Bosons with three-body repulsion on the square bilayer at filling 1/2

Each site of the infinite square bilayer (one layer directly above the other) holds any number of bosons, n = b†b. A site has 4 in-plane bonds and 1 interlayer bond.
H = −Σ_in-plane K_ij − 2 Σ_interlayer K_ij + Σ u_i, with K_ij = b_i†b_j + h.c. and u = −(3/2)n(n − 1) + (16/3)n(n − 1)(n − 2).
Bound e, the lowest energy per site at mean density ⟨n⟩ = 1/2.

Bounds and percentage ranges are rounded outwards (lower ends down, upper ends up), and the tail's coefficients down. Gaps and other percentages come from the printed numbers.

Anderson's bound writes H as a sum of overlapping cluster Hamiltonians h, each at least its lowest level. A chemical potential handles the density: replacing u by v = u + 6.8n shifts e by 3.4. Each h conserves N = Σ n, so small N can be diagonalized (levels at or near the minimum are rounded down, to certified floors). For the tail of large N, h is bounded by a sum of one-site floors, since ±K_ij ≤ n_i + n_j.
An in-plane bond has h = −K₁₂ + (1/6)(v₁ + v₂). On |1, 1⟩, |2, 0⟩ (symmetrized) it is [34/15, −2; −2, 53/30]. For N = 0…4 the lowest levels are 0, 0.133, 0.001, 0.457, 1.685. For whole n the floor is (8/9)n³ − (35/12)n² + (389/180)n ≥ 5n − 323/30 on each end, so h ≥ 5N − 323/15, which is at least 3.4666 from N = 5 on.
An interlayer bond has 2 times the h of an in-plane bond.
So e ≥ −3.4 + 2 × 0 + 1/2 × 0 ≥ −3.400.

For the star of bonds around a site, let h be 0.51u + 3.22n at the centre, plus the mean of 0.34u + 2.02n − 2K over its 4 in-plane neighbours, plus 0.15u + 1.04n − K for its interlayer neighbour. For N = 0…6 the lowest levels are 0, 0.044, −0.008, −0.0422, −0.037, 0.027, 0.159, and none is below 0.371 from there to N = 13. For whole n the floor is 2.72n³ − 8.925n² + 6.425n ≥ 2n − 5.09 on the centre, (34/75)n³ − 1.4875n² + 1.0391n ≥ 2n − 4.2452 on each of 4 tips and 0.8n³ − 2.625n² + 1.865n ≥ 2n − 4.37 on one tip, so h ≥ 2N − 26.4408, which is at least 1.5592 from N = 14 on. The stars add up to H with u replaced by u + 6.28n, so e ≥ −3.14 − 0.0422 ≥ −3.183.

Trial states bound e from above. The best Gutzwiller product of one-site states that was found has probabilities P(0), P(1), … ≈ 0.597, 0.309, 0.092, 0.002, <0.001, … with |⟨b⟩| = 0.69. From its unrounded amplitudes, on-site energy −0.2162 and hopping −2.8907 give e ≤ −3.106. Products of clusters of 2 sites, holding all the interlayer bonds, give −3.112. Those of 4 sites, holding 1/4 of the in-plane bonds and all the interlayer bonds, give −3.114.

In the table, a cluster's bonds first have equal weights within a class, each with its share of its ends. Then each u, n and bond gets its own weight. The chemical potential is optimized for every entry. Sectors up to the listed N are certified one by one, on symmetric states, which hold the lowest level by Perron–Frobenius. Gaps from the reweighted bounds to −3.114 are relative to T = 2.89, the size of the hopping energy in the cluster product.
clusters | sites | N ≤ | states in the largest sector | e ≥ (equal) | e ≥ (reweighted) | gap | seconds
bonds | 2, 2 | 24 | 13 | −3.399 | −3.399 | 9.9% | 0.1
4-rings | 4, 4 | 10 | 76 | −3.221 | −3.220 | 3.7% | 0.1
stars | 6 | 15 | 1333 | −3.183 | −3.183 | 2.4% | 0.6

Once averaged over the lattice's symmetries, a state has the same ⟨n⟩, ⟨u⟩ and ⟨K⟩ throughout each class, and reweighting exploits that. The optimum of the equally weighted stars has these uncertified averages:
part | averages | its best share of the class's u or K
α: 1 site of degree 5 | ⟨n⟩ = 0.51, ⟨u⟩ = −0.237 | 0.51
β: 4 sites of degree 1 | ⟨n⟩ = 0.48, ⟨u⟩ = −0.216 | 0.34
γ: 1 site of degree 1 | ⟨n⟩ = 0.51, ⟨u⟩ = −0.249 | 0.15
4 in-plane bonds α–β | ⟨K⟩ = 0.97 | 1.00
1 interlayer bond α–γ | ⟨K⟩ = 1.00 | 1.00
After reweighting, ⟨u⟩ = −0.230 on sites, ⟨K⟩ = 0.98 on in-plane bonds and ⟨K⟩ = 0.99 on interlayer bonds. Leaving the weights of n or of u unoptimized gives −3.183 or −3.183. With all weights free, also making equivalent sites agree on every P(n) up to n = 4 adds nothing visible. At the reweighted optimum (−3.183) the 6-site cluster has N = 3, and P(n) ≈ 0.586, 0.329, 0.084, 0.001, <0.001, … on a site of degree 5, against 0.596, 0.310, 0.092, 0.002, <0.001, … in the cluster product. Thus −3.183 ≤ e ≤ −3.114, and the Gutzwiller bound is too high by 0.27% to 2.7% of T.

With the hopping scaled by s, using reweighted stars:
s | e ≥ | Gutzwiller e ≤ | its largest |⟨b⟩|
1/4 | −1.063 | −1.015 | 0.64
1/2 | −1.731 | −1.682 | 0.68
3/4 | −2.447 | −2.388 | 0.69
5/4 | −3.922 | −3.832 | 0.70
3/2 | −4.665 | −4.562 | 0.70
2 | −6.154 | −6.029 | 0.70
As e is concave in s, the true hopping energy at s = 1 is at least (−6.154 + 3.114)/1 = −3.04 and at most (−3.114 + 1.731)/0.5 = −2.766.